Bound states of a waveguide link with two leads

· · · · · · · A · ↑
· · B · C · D E F G
· H I J K L M · · ·
N O · · P · Q R S ·
· · · · · · · ↓ · ·

The lettered columns are 3, 5, 4, 4, 4, 5, 3, 4, 3 and 5 wide, and the rows, from the top, 5, 5, 4 and 3 high. Each arrow continues its row or column to infinity. With hard walls, bound the eigenvalues λₙ of −∇² below the continuum.

Bounds are rounded outwards (lower ones down, upper ones up). Gaps and binding energies come from the printed numbers.

The leads are 4 and 5 wide, so the continuum's edge is π²/25 = 0.3947842. Hersch's method gives each shared border its own number p, and adds p∫ψ² over that border to the energy on one side and −p∫ψ² on the other, which changes nothing in total. Each piece then separates into intervals with these Robin coefficients at their ends (∞ at walls), and λ₁ is at least the lowest piece's level. The table gives each interval's two coefficients and its ground state, with rounded constants and coordinates measured within the piece, and adds up the exact levels, each rounded down.

piece | x ends: ground state | y ends: ground state | level ≥
A | (∞, ∞): sin(πx/4) | (−0.55, ∞): sinh(0.545(5−y)) | 0.616 − 0.298 = 0.318
B | (∞, ∞): sin(πx/4) | (−0.55, ∞): sinh(0.545(5−y)) | 0.616 − 0.298 = 0.318
C | (∞, ∞): sin(πx/4) | (−0.55, ∞): sinh(0.545(5−y)) | 0.616 − 0.298 = 0.318
D | (∞, −0.23): sin(0.312x) | (0.47, ∞): sin(0.471(5−y)) | 0.097 + 0.221 = 0.318
E | (0.23, 0.14): cos(0.284x − 0.68) | (∞, 0.55): sin(0.484y) | 0.080 + 0.234 = 0.314
F | (−0.14, −0.08): cosh(0.280(3−x) − 0.29) | (∞, ∞): sin(πy/5) | −0.079 + 0.394 = 0.315
G | (0.08, ∞): sin(0.358(5−x)) | (∞, 0.28): sin(0.430y) | 0.128 + 0.184 = 0.312
H | (∞, −0.12): sin(0.211x) | (0.29, ∞): sin(0.520(4−y)) | 0.044 + 0.270 = 0.314
I | (0.12, −0.14): cosh(0.150x + 1.1) | (∞, 0.55): sin(0.582y) | −0.023 + 0.338 = 0.315
J | (0.14, −0.54): cosh(0.548x + 0.26) | (∞, ∞): sin(πy/4) | −0.301 + 0.616 = 0.315
K | (0.54, 0.11): sin(0.334x + 0.55) | (0.59, 0.55): cos(0.451y − 0.92) | 0.111 + 0.203 = 0.314
L | (−0.11, −0.54): cosh(0.547x − 0.20) | (∞, ∞): sin(πy/4) | −0.300 + 0.616 = 0.316
M | (0.54, ∞): sin(0.735(3−x)) | (0.51, −0.47): sinh(0.469y + 1.6) | 0.539 − 0.221 = 0.318
N | (∞, −0.89): sinh(0.881x) | (∞, ∞): sin(πy/3) | −0.777 + 1.096 = 0.319
O | (0.89, ∞): sin(0.522(5−x)) | (∞, −0.29): sin(0.205y) | 0.272 + 0.042 = 0.314
P | (∞, ∞): sin(πx/4) | (∞, −0.59): sinh(0.547y) | 0.616 − 0.300 = 0.316
Q | (∞, 0.48): sin(0.720x) | (∞, −0.51): sinh(0.443y) | 0.517 − 0.197 = 0.320
R | (−0.48, 0.89): sinh(0.473(4−x) + 0.59) | (0.55, ∞): sin(0.737(3−y)) | −0.225 + 0.543 = 0.318
S | (−0.89, ∞): sinh(0.881(3−x)) | (∞, ∞): sin(πy/3) | −0.777 + 1.096 = 0.319

The lead at R, with p = −0.55, has π²/16 − 0.55² ≥ 0.314 and the lead at G, with p = −0.28, has π²/25 − 0.28² ≥ 0.316. So λ₁ ≥ 0.312.

Cutting off a lead 1.5 widths down with a Robin wall of coefficient κ leaves a tail that costs at least its threshold minus κ². So λₙ is at least the smaller of that and the cut region's n-th level, which finite elements bound by Lehmann–Goerisch. The same functions, with tails that decay at the rate κ, give upper bounds. Binding is the edge minus the upper bound.

n | widest lead's κ | lower | upper | binding/edge | gap/binding
1 | 0.2103 | 0.350523 | 0.350539 | 11.2% | 0.036%

Neumann cuts at the arrows' tails (Robin ones in narrower leads) leave level 2 at or above 0.4031, so exactly one level lies below the edge. The maps give the trial probabilities in percent (uncertified).

n = 1, with 12% in the leads:
 ·  ·  ·  ·  ·  ·  ·  3  ·  ·
 ·  · <1  · <1  ·  4 31 21 29
 · <1 <1 <1 <1 <1 <1  ·  ·  ·
<1 <1  ·  · <1  · <1 <1 <1  ·